Temple and Lehmann bounds for the soft-core Coulomb potential in the s wave

In the continuum in three dimensions, H = −½∇² + V(r) in atomic units, with V(r) = −1/√(r² + 1). Bound the lowest level E with ℓ = 0, using N-term polynomials in r times r e^(−0.5r) or in r² times r e^(−0.1r²) as reduced radial functions. Errors are relative to the binding energy.

Bounds are rounded outwards (lower ones down, upper ones up), and Temple's parameter ρ is rounded down. Errors and the gap come from the printed numbers.

Temple's bound, E ≥ ⟨H⟩ − σ²/(ρ − ⟨H⟩) with σ² = ⟨H²⟩ − ⟨H⟩², follows from (H − E)(H − ρ) ≥ 0. It needs a ρ above ⟨H⟩ and no higher than the rest of this sector's spectrum. Interval arithmetic shows V ≥ −0.0114 − 0.925/r. That Coulomb potential, a constant plus ½[−b/r] with b = 1.85, adds ½[−b²/(2n + 2)²] to that constant for n nodes. It therefore has its second level at −0.0114 + ½[−(1.85/4)²] ≈ −0.1184, so take ρ = −0.119. For reference, node counting gives −0.27489135 < E < −0.27489134. The tables give the N-term Ritz upper bound, that state's variance and Temple bound, and Lehmann's lower bound. Brackets give errors from the middle of the node count's interval.

For u = r e^(−0.5r), Hu/u = 0.5/r − 0.125 − 1/√(1 + r²). ⟨1/r⟩ = 1/2 = 0.5 and ⟨1/√(1 + r²)⟩ ≈ 0.392126, so ⟨H⟩ ≈ −0.267126. The square is 0.25/r² − 0.125/r + 0.015625 − 1/(r√(1 + r²)) + 0.25/√(1 + r²) + 1/(1 + r²), so ⟨H²⟩ ≈ 0.125000 − 0.062500 + 0.015625 − 0.269431 + 0.098032 + 0.189275 ≈ 0.09600 and σ² ≈ 0.02464. Temple subtracts 0.02464/0.1481 ≈ 0.1664.
With u normalized and ru added, the matrices of 1, H and H² are S ≈ [[1, 3], [3, 12]], H ≈ [[−0.267126, −0.767126], [−0.767126, −2.32311]] and G ≈ [[0.0960006, 0.154459], [0.154459, 0.704003]]. From the unrounded entries, Ritz's equation is λ² + 0.308624λ + 0.0106940 ≈ 0. Lehmann's bound, the best Temple bound in the span, is the root below ρ of det(G − ρH − λ(H − ρS)), here λ² − 1.93726λ − 0.658839 ≈ 0.
N | Ritz | its σ² | its Temple bound | Lehmann
1 | −0.2671 (2.8%) | 0.0246 | −0.434 (58%) | −0.434 (58%)
2 | −0.2688 (2.2%) | 0.0379 | −0.522 (90%) | −0.296 (7.7%)
3 | −0.2716 (1.2%) | 0.0182 | −0.391 (42%) | −0.291 (5.9%)
4 | −0.2738 (0.40%) | 0.00580 | −0.312 (13%) | −0.2805 (2.0%)
6 | −0.274829 (0.023%) | 0.000184 | −0.2761 (0.44%) | −0.27529 (0.15%)
8 | −0.2748881 (0.0012%) | 0.000105 | −0.27557 (0.25%) | −0.27521 (0.12%)
At N = 8 (1.9 s), the Ritz state's innermost 1% of probability carries 93% of σ², and its outermost 1% carries under 1%. The node count's ρ = −0.093 would take Lehmann's bound to −0.27511 (0.080%).

For u = r e^(−0.1r²), Hu/u = 0.3 − 0.02r² − 1/√(1 + r²). ⟨r²⟩ = 7.5 and ⟨1/√(1 + r²)⟩ ≈ 0.414190, so ⟨H⟩ ≈ −0.264190. The square is 0.09 − 0.012r² + 0.0004r⁴ − 0.6/√(1 + r²) + 0.04r²/√(1 + r²) + 1/(1 + r²), so ⟨H²⟩ ≈ 0.0900000 − 0.0900000 + 0.0375000 − 0.2485141 + 0.0933419 + 0.1958765 ≈ 0.078204 and σ² ≈ 0.008408. Temple subtracts 0.008408/0.1452 ≈ 0.05791.
Adding r²u gives S ≈ [[1, 7.5], [7.5, 93.75]], H ≈ [[−0.26419, −1.95855], [−1.95855, −13.7959]] and G ≈ [[0.0782043, 0.583731], [0.583731, 5.12854]]. From the unrounded entries, Ritz's equation is λ² + 0.244946λ − 0.00509809 ≈ 0. Lehmann's is λ² + 0.156597λ − 0.0532374 ≈ 0.
N | Ritz | its σ² | its Temple bound | Lehmann
1 | −0.2641 (3.9%) | 0.00841 | −0.323 (18%) | −0.323 (18%)
2 | −0.2642 (3.9%) | 0.00838 | −0.322 (17%) | −0.322 (17%)
3 | −0.2728 (0.76%) | 0.00334 | −0.295 (7.3%) | −0.292 (6.2%)
4 | −0.2731 (0.65%) | 0.00290 | −0.292 (6.2%) | −0.291 (5.9%)
6 | −0.27442 (0.17%) | 0.00123 | −0.2824 (2.7%) | −0.2816 (2.4%)
8 | −0.27472 (0.062%) | 0.000593 | −0.2786 (1.3%) | −0.2783 (1.2%)
At N = 8 (1.8 s), the Ritz state's innermost 1% of probability carries 25% of σ², and its outermost 1% carries 5%.

With ρ = −0.119, the tables give at best −0.27521 ≤ E ≤ −0.2748881, a gap of 0.12%.